Lower bounds from smaller clusters, for charges (−1, −1, −1, −2, +5) of masses (3, 3, 1.5, 1.5, 1)

Five point charges move in continuous three-dimensional space, with H = Σ pᵢ²/2mᵢ + Σᵢ<ⱼ qᵢqⱼ/rᵢⱼ and ħ = 1. Particles 1 to 5 have charges −1, −1, −1, −2, +5 and masses 3, 3, 1.5, 1.5, 1. E is the bottom of the spectrum, at zero total momentum, with identical particles symmetric in space. Labels such as 15 name groups of particles. Bound E by splitting H.

Bounds are rounded outwards (lower ones down, upper ones up). Gaps, and percentages of them, come from the printed numbers.

If H is split into pieces, E is at least the sum of their ground energies. An attraction −g/r with kinetic energy νk²/2, where the momentum k is conjugate to the separation, has the ground energy −g²/(2ν). An isolated pair has ν = 1/mᵢ + 1/mⱼ:
attracting pairs | g | ν | energy alone
15, 25 | 5 | 4/3 | −9.375
35 | 5 | 5/3 | −7.5
45 | 10 | 5/3 | −30

Drop the repulsions (12, 13, 14, 23, 24, 34) and divide each particle's kinetic energy equally among its attractions. Rounded down, the pairs get ν₁₅ = ν₂₅ = 7/12; ν₃₅ = ν₄₅ = 11/12, so E ≥ −½[2 × 25/(7/12) + 25/(11/12) + 100/(11/12)] ≥ −111.04. Better, particle 5 gives 0.25 to 15, 0.25 to 25 and 0.5 to 45. Then ν₁₅ = ν₂₅ = 7/12; ν₃₅ = 2/3; ν₄₅ = 7/6, and E ≥ −½[2 × 25/(7/12) + 25/(2/3) + 100/(7/6)] ≥ −104.47.

At zero total momentum p₁ can be eliminated, and any combination Σcₙpₙ with cⱼ − cᵢ = 1 (and c₁ = 0) is conjugate to the separation of i and j. A semidefinite program picks
k₁₅ = 0.612p₂ + 0.609p₃ + 0.717p₄ + p₅, ν₁₅ = 0.889
k₂₅ = −0.612p₂ − 0.003p₃ + 0.105p₄ + 0.388p₅, ν₂₅ = 0.889
k₃₅ = −0.764p₃ + 0.064p₄ + 0.236p₅, ν₃₅ = 1.146
k₄₅ = −0.002p₃ − 0.595p₄ + 0.405p₅, ν₄₅ = 1.488
To three decimals, Σνk² is 0.666p₂² + 0.999p₃² + 0.998p₄² + 1.331p₅² + 0.666p₂·p₃ + 0.666p₂·p₄ + 0.666p₂·p₅ + 0.667p₃·p₄ + 0.665p₃·p₅ + 0.665p₄·p₅, and twice the kinetic energy is 0.667p₂² + p₃² + p₄² + 1.333p₅² + 0.667p₂·p₃ + 0.667p₂·p₄ + 0.667p₂·p₅ + 0.667p₃·p₄ + 0.667p₃·p₅ + 0.667p₄·p₅. Unrounded, the latter minus the former is positive semidefinite. So E ≥ −½[2 × 25/0.889 + 25/1.146 + 100/1.488] ≥ −72.64.

A triple can also keep part of a repulsion. Each takes a positive part of the kinetic form, which fixes its three ν (rounded here, with their shares of the isolated values; the rest of each is spent in triples that lack that pair). Its energy is at least inf (hφ)/φ for its Hamiltonian h and any φ > 0 (Barta). Here log φ is a polynomial of 255 terms in compactified distances, and Bernstein expansions verify the infimum. With optimized shares:
125: potential −1.4/r₁₅ − 1.4/r₂₅ + 1/r₁₂, with ν₁₅ = 0.3385 (25%), ν₂₅ = 0.3385 (25%), ν₁₂ = 0.1032 (15%). Its pair 15 alone would have −2.895, and the triple is above −3.893.
135 (and likewise 235): potential −1.05/r₁₅ − 1.25/r₃₅ + 1/r₁₃, with ν₁₅ = 0.2537 (19%), ν₃₅ = 0.3761 (23%), ν₁₃ = 0.1434 (14%). Its pair 15 alone would have −2.173, and the triple is above −2.526.
145 (and likewise 245): potential −2.55/r₁₅ − 3.9/r₄₅ + 2/r₁₄, with ν₁₅ = 0.5268 (40%), ν₄₅ = 0.6402 (38%), ν₁₄ = 0.2388 (24%). Its pair 45 alone would have −11.88, and the triple is above −13.107.
345: potential −2.5/r₃₅ − 2.2/r₄₅ + 2/r₃₄, with ν₃₅ = 0.5999 (36%), ν₄₅ = 0.3582 (21%), ν₃₄ = 0.2954 (22%). Its pair 45 alone would have −6.756, and the triple is above −7.383.
So E ≥ −3.893 − 2 × 2.526 − 2 × 13.107 − 7.383 ≥ −42.55.

From above, 300 correlated Gaussians give E ≤ −40.93, in ball arithmetic. Relative to that energy:
pieces | E ≥ | gap | seconds
pairs, equal shares | −111.04 | 171% | –
pairs, tuned shares | −104.47 | 155% | –
pairs, mixed momenta | −72.64 | 77% | 0.04
triples | −42.55 | 4.0% | 84
Thus −42.55 ≤ E ≤ −40.93, from the row for triples. Triples close 95% of the gap that pairs leave.

The rest is uncertified. The triples' own trial energies add up to −42.41, so up to about 8.6% of their gap comes from bounding them, and the rest from the splitting. With the repulsions dropped, the best triples would give about −71.3. In the Gaussian state the repulsion is 2.36 (12), 3.04 (13, 23), 11.4 (14, 24) and 3.46 (34), or 64% of the pairs' gap of 31.71. Each triple's mean in that state exceeds its bound. The last column is the loss, relative to |E|, of the best splitting without that triple and its copies.
triple | mean | excess, over all copies | loss without it
125 | −3.651 | 0.242 | 6.4%
135 (×2) | −2.331 | 0.390 | 9.5%
145 (×2) | −12.756 | 0.702 | 34%
345 | −7.111 | 0.272 | 12%

The relaxations' optimal ⟨1/r⟩, beside the Gaussian state's:
pairs | coupling | pairs' optimum | triples' optimum | Gaussians
12 | +1 | dropped | 2.2 | 2.36
13, 23 | +1 | dropped | 1.5 | 1.52
14, 24 | +2 | dropped | 2.7 | 2.86
15, 25 | −5 | 5.62 | 3.6 | 3.40
34 | +2 | dropped | 1.8 | 1.73
35 | −5 | 4.36 | 2.2 | 1.90
45 | −10 | 6.72 | 5.8 | 5.87